Sharing out the kinetic energy in LiH₈¹⁰⁺ as a centred square antiprism

Nucleus 1 (charge 3) is at (0,0,0); nuclei 2–5 (charge 1) are at height z = 0.72, 0.84 from the z axis, at azimuths 0°, 90°, 180° and 270°; nuclei 6–9 (charge 1) are at height z = −0.72, 0.84 from the z axis, at azimuths 45°, 135°, 225° and 315°. They are held fixed. An electron in ℝ³, at distances r₁, …, r₉ from them, has H = −½Δ − 3/r₁ − 1/r₂ − … − 1/r₉ in atomic units. How well do fragments of fewer than 9 nuclei bound its ground energy E from below?

Bounds are rounded outwards (lower ones down, upper ones up). Gaps, and the percentages of them closed, come from the printed bounds.

The point group D₄d makes the sites within {2–9} equivalent. The distances are
site | to 1 | to 2–9
1 | – | 1.11 (×8)
2 | 1.11 | 1.19 (×2), 1.58 (×2), 1.68, 2.12 (×2)

If H is an average of Hamiltonians with charges on fewer sites, E is at least the average of their ground energies, since H's ground state is a trial state for each of these fragments. If each fragment's weight is shared among its images under D₄d, it's enough to match the total charges 3 on {1} and 8 on {2–9}. Single atoms do best with charge 11 each and the weights 3/11 and 8/11, which gives E ≥ −60.5. For more sites, a search with linear programs picks weights, and charges in steps of 0.5. Beyond pairs it skips some sets of sites, favouring the most spread out. Pairs are certified in spheroidal coordinates, larger fragments by Birman–Schwinger.

With nearest-neighbour pairs:
−½Δ − 3/r₁ − 8/r₂ (sites 1.11 apart) ≥ −34.72, weight 1
Its images average to H, so E ≥ −34.72.

With all pairs:
−½Δ − 5.5/r₁ − 5.5/r₂ (sites 1.11 apart) ≥ −20.44, weight 6/11
−½Δ − 5.5/r₂ − 5.5/r₇ (sites 2.12 apart) ≥ −17.73, weight 5/11
The charges add up: (6/11)(5.5) = 3 on {1}; (6/11)(5.5) + (5/11)(11) = 8 on {2–9}. So E ≥ −(6/11)(20.44) − (5/11)(17.73) ≥ −19.21.

With triples:
−½Δ − 3/r₁ − 3.5/r₂ − 3.5/r₇ (sites 1.11, 1.11, 2.12 apart) ≥ −11.42, weight 5/19
−½Δ − 3.5/r₁ − 4/r₂ − 4/r₇ ≥ −13.96, weight 12/19
−½Δ − 3.5/r₂ − 3.5/r₄ − 3.5/r₆ (sites 1.68, 1.58, 2.12 apart) ≥ −10.66, weight 2/19
The charges add up: (5/19)(3) + (12/19)(3.5) = 3 on {1}; (5/19)(7) + (12/19)(8) + (2/19)(10.5) = 8 on {2–9}. So E ≥ −(5/19)(11.42) − (12/19)(13.96) − (2/19)(10.66) ≥ −12.95.

With quadruples:
−½Δ − 3/r₁ − 2.5/r₂ − 2.5/r₃ − 3/r₈ (sites 1.11, 1.11, 1.11, 1.19, 2.12, 2.12 apart) ≥ −11.95, weight 1
Its images average to H, so E ≥ −11.95.

All 9 nuclei together, with 17 Sturmian shells each, give −11.720 ≤ E ≤ −11.694 in 2.4 s. Gaps are measured from −11.694.
fragments | site sets tried | lower | gap/(−E) | previous gap closed | added time
atoms | 2 | −60.5 | 417% | – | –
nearest-neighbour pairs | 1 | −34.72 | 197% | 53% | 0.3 s
all pairs | 5 | −19.21 | 64% | 67% | 0.2 s
triples | 7 | −12.95 | 11% | 83% | 22 s
quadruples | 7 | −11.95 | 2.2% | 80% | 16 s
About 11% of the last gap is slack in the fragments' own floors, judging by uncertified energies.

By weight, the chosen pairs are 1.57 apart, against 1.52 over all 36 pairs. Searching again without one pair and its equivalents takes −19.21 to −26.40 for {1,2} and −19.53 for {2,7}. The pair bound lets each fragment choose its own state, with these uncertified moments:
state | ⟨−½Δ⟩ | ⟨1/r⟩ at 1 | ⟨1/r⟩ at 2–9
{1,2}, charges 5.5, 5.5 | 13.9 | 3.12 | 3.12
{2,7}, charges 5.5, 5.5 | 15.1 | – | 2.98
all 9 | 4.6 | 3.04 | 0.903
On average they pay 14.4 of kinetic energy for 33.6 of attraction, where the real state pays 4.6 for 16.3.

The nuclei repel by at least 39.65, so the −34.72 from nearest-neighbour pairs, unlike the atoms' bound, puts this geometry above −4.5, the energy of Li²⁺ and 8 distant bare nuclei.